Free energy of the Ising antiferromagnet in a field on the star (3.12.12) lattice

The infinite star (3.12.12) lattice has sites A to F in each cell (x,y). The bonds are A–B, A–C, A–F(0,−1), B–C, B–E(−1,0), C–D, D–E, D–F, E–F and their translates, where a bare letter means cell 0. Each site has a spin + or −, and δᵢⱼ is 1 for equal spins and 0 otherwise, while uᵢ is 1 for + and 0 for −. The Boltzmann weight has a factor (1/3)^δᵢⱼ for each bond and 3^uᵢ for each site. Up to a shift of the energy's zero, that is H = −ΣJσᵢσⱼ − hΣσᵢ with βJ = −0.549 and βh = 0.549. Z sums these weights on a box of N sites with free boundaries. Bound p = lim (ln Z)/N, which is −βf per site.

Bounds are rounded outwards (lower ones down, upper ones up). Gaps and percentages come from the printed numbers.

Give the states +, − independent probabilities (7/9, 2/9) on A; (3/5, 2/5) on B and E; (2/5, 3/5) on C and F; (4/5, 1/5) on D. By Gibbs–Bogoliubov, p is at least any state's entropy plus its mean log weight, here 0.6204 + 0.7274 ln(1/3) + 0.5963 ln 3, so p ≥ 0.4763.

Order the sites by y, then x, then letter, and write the weight as a product of one factor W per site, which depends on that site and on a few earlier ones, its shield. Summing over the last site turns its W into a number R(shield), and so on backwards, so each site multiplies Z by between min R and max R. Moving a positive factor from some sites in one W to their translates in another leaves p unchanged, and can make R more even. Each site is numbered 0, and its shield 1, 2, … is the first k of its list, but always includes those before the semicolon, with which it interacts.
A: F(0,−1); E(−1,0), F(1,−1), F(−1,0), F(2,−1), F(−2,0), F(3,−1)
B: A, E(−1,0); F(1,−1), F(−1,0), F(2,−1), F(−2,0), F(3,−1)
C: B, A; F(1,−1), F(−1,0), F(2,−1), F(−2,0), F(3,−1)
D: C; F(1,−1), F(−1,0), F(2,−1), F(−2,0), F(3,−1), F(−3,0)
E: D; F(1,−1), F(2,−1), F(−1,0), F(3,−1), F(−2,0), F(4,−1)
F: E, D; F(−1,0), F(2,−1), F(−2,0), F(1,−1), F(3,−1)

With nothing moved, only the sites that interact with site 0 matter.
A: W = (1/3)^(−u₀ + δ₀₁), so R(+) = 2, R(−) = 3 + 1/3 = 10/3.
B: W = (1/3)^(−u₀ + δ₀₁ + δ₀₂), so R(++) = R(+−) = R(−+) = 1/3 + 1 = 4/3, R(−−) = 3 + 1/9 = 28/9.
C: W = (1/3)^(−u₀ + δ₀₁ + δ₀₂), so R(++) = R(+−) = R(−+) = 1/3 + 1 = 4/3, R(−−) = 3 + 1/9 = 28/9.
D: W = (1/3)^(−u₀ + δ₀₁), so R(+) = 2, R(−) = 3 + 1/3 = 10/3.
E: W = (1/3)^(−u₀ + δ₀₁), so R(+) = 2, R(−) = 3 + 1/3 = 10/3.
F: W = (1/3)^(−u₀ + δ₀₁ + δ₀₂), so R(++) = R(+−) = R(−+) = 1/3 + 1 = 4/3, R(−−) = 3 + 1/9 = 28/9.
Hence 2 × 4/3 × 4/3 × 2 × 2 × 4/3 ≤ e^(6p) ≤ 10/3 × 28/9 × 28/9 × 10/3 × 10/3 × 28/9, and 0.490 ≤ p ≤ 1.170.

At k = 1, move factors from 1,2 of C to 0,1 of B; 1,2 of F to 0,1 of E; 1 of A to 0 of F; 1 of B to 0 of A; 2 of B to 0 of E; 2 of C to 0 of A; 1 of C to 0 of B; 1 of D to 0 of C; 2 of F to 0 of D and 1 of F to 0 of E.
A: W = (1/3)^(−u₀ + δ₀₁) · (15/11)^u₁ · (5/6)^u₀ · (3/4)^u₀, so R(+) = 75/88 + 15/11 = 195/88, R(−) = 15/8 + 1/3 = 53/24.
B: W = (1/3)^(−u₀ + δ₀₁ + δ₀₂) · (8/5)^δ₀₁ · (6/5)^u₁ · (13/9)^u₂ · (3/4)^u₀, so R(++) = 52/75 + 26/15 = 182/75, R(+−) = 36/25 + 2/5 = 46/25, R(−+) = 13/12 + 104/135 = 1001/540, R(−−) = 9/4 + 8/45 = 437/180.
C: W = (1/3)^(−u₀ + δ₀₁ + δ₀₂) · (5/8)^δ₁₂ · (4/3)^(u₁ + u₂) · (11/16)^u₀, so R(++) = 0.255 + 1.111 = 1.366, R(+−) = R(−+) = 0.917 + 0.444 = 1.361, R(−−) = 1.2891 + 0.0694 ≈ 1.359.
D: W = (1/3)^(−u₀ + δ₀₁) · (16/11)^u₁ · (11/15)^u₀, so R(+) = 16/15 + 16/11 = 416/165, R(−) = 11/5 + 1/3 = 38/15.
E: W = (1/3)^(−u₀ + δ₀₁) · (8/5)^δ₀₁ · (9/13)^u₀ · (11/15)^u₀, so R(+) = 264/325 + 1 = 589/325, R(−) = 99/65 + 8/15 = 401/195.
F: W = (1/3)^(−u₀ + δ₀₁ + δ₀₂) · (5/8)^δ₁₂ · (11/15)^(u₀ − u₁ − u₂), so R(++) = 25/88 + 1125/968 = 175/121, R(+−) = R(−+) = 1 + 5/11 = 16/11, R(−−) = 11/8 + 5/72 = 13/9.
Hence, rounding outwards, 53/24 × 46/25 × 1.358 × 416/165 × 589/325 × 13/9 ≤ e^(6p) ≤ 195/88 × 437/180 × 1.366 × 38/15 × 401/195 × 16/11, and 0.599 ≤ p ≤ 0.670.

Next, arbitrary moved factors are optimized for each side separately, the lower one by a local search. The upper bound is then the Markov entropy decomposition, which replaces the entropy per site by that of a site given its shield. Gaps are relative to Δ = p − 0.4185, the gain over uniformly random states, which is 0.216 at the midpoint of the best bounds.
k | shield states | p ≥ | p ≤ | gap/Δ | time
1 | 18 | 0.619 | 0.656 | 17% | 0.2 s
2 | 24 | 0.6335 | 0.6360 | 1.2% | 0.1 s
3 | 48 | 0.63485 | 0.63507 | 0.10% | 0.1 s
4 | 96 | 0.634941 | 0.634994 | 0.025% | 0.1 s
5 | 192 | 0.6349672 | 0.6349763 | 0.0042% | 0.3 s
6 | 384 | 0.6349714 | 0.6349726 | 0.00056% | 0.5 s
7 | 768 | 0.63497199 | 0.63497213 | 6.5×10⁻⁵% | 1 s

The Bethe approximation, 0.6724, lies 17% of Δ above the best upper bound. At k = 6, the upper bound is 1.170 with nothing moved, 0.7720 with one-site factors, 0.635088 with pairs, 0.6349731 with triples and 0.6349726 with four-site factors, as with all factors.

The local distribution that attains the k = 7 upper bound has, uncertified, ⟨δᵢⱼ⟩ = 0.344 and ⟨uᵢ⟩ = 0.582, against 0.485 and 0.596 in the product state. With the weight 3^(uᵢ) changed to w^(uᵢ), w = 500/167 gives p ≤ 0.63380892 and w = 1503/500 gives p ≤ 0.63613564. As p is convex in ln w, with slope ⟨uᵢ⟩, chords to p ≥ 0.63497199 prove 0.58211 ≤ ⟨uᵢ⟩ ≤ 0.58241, averaged over sites.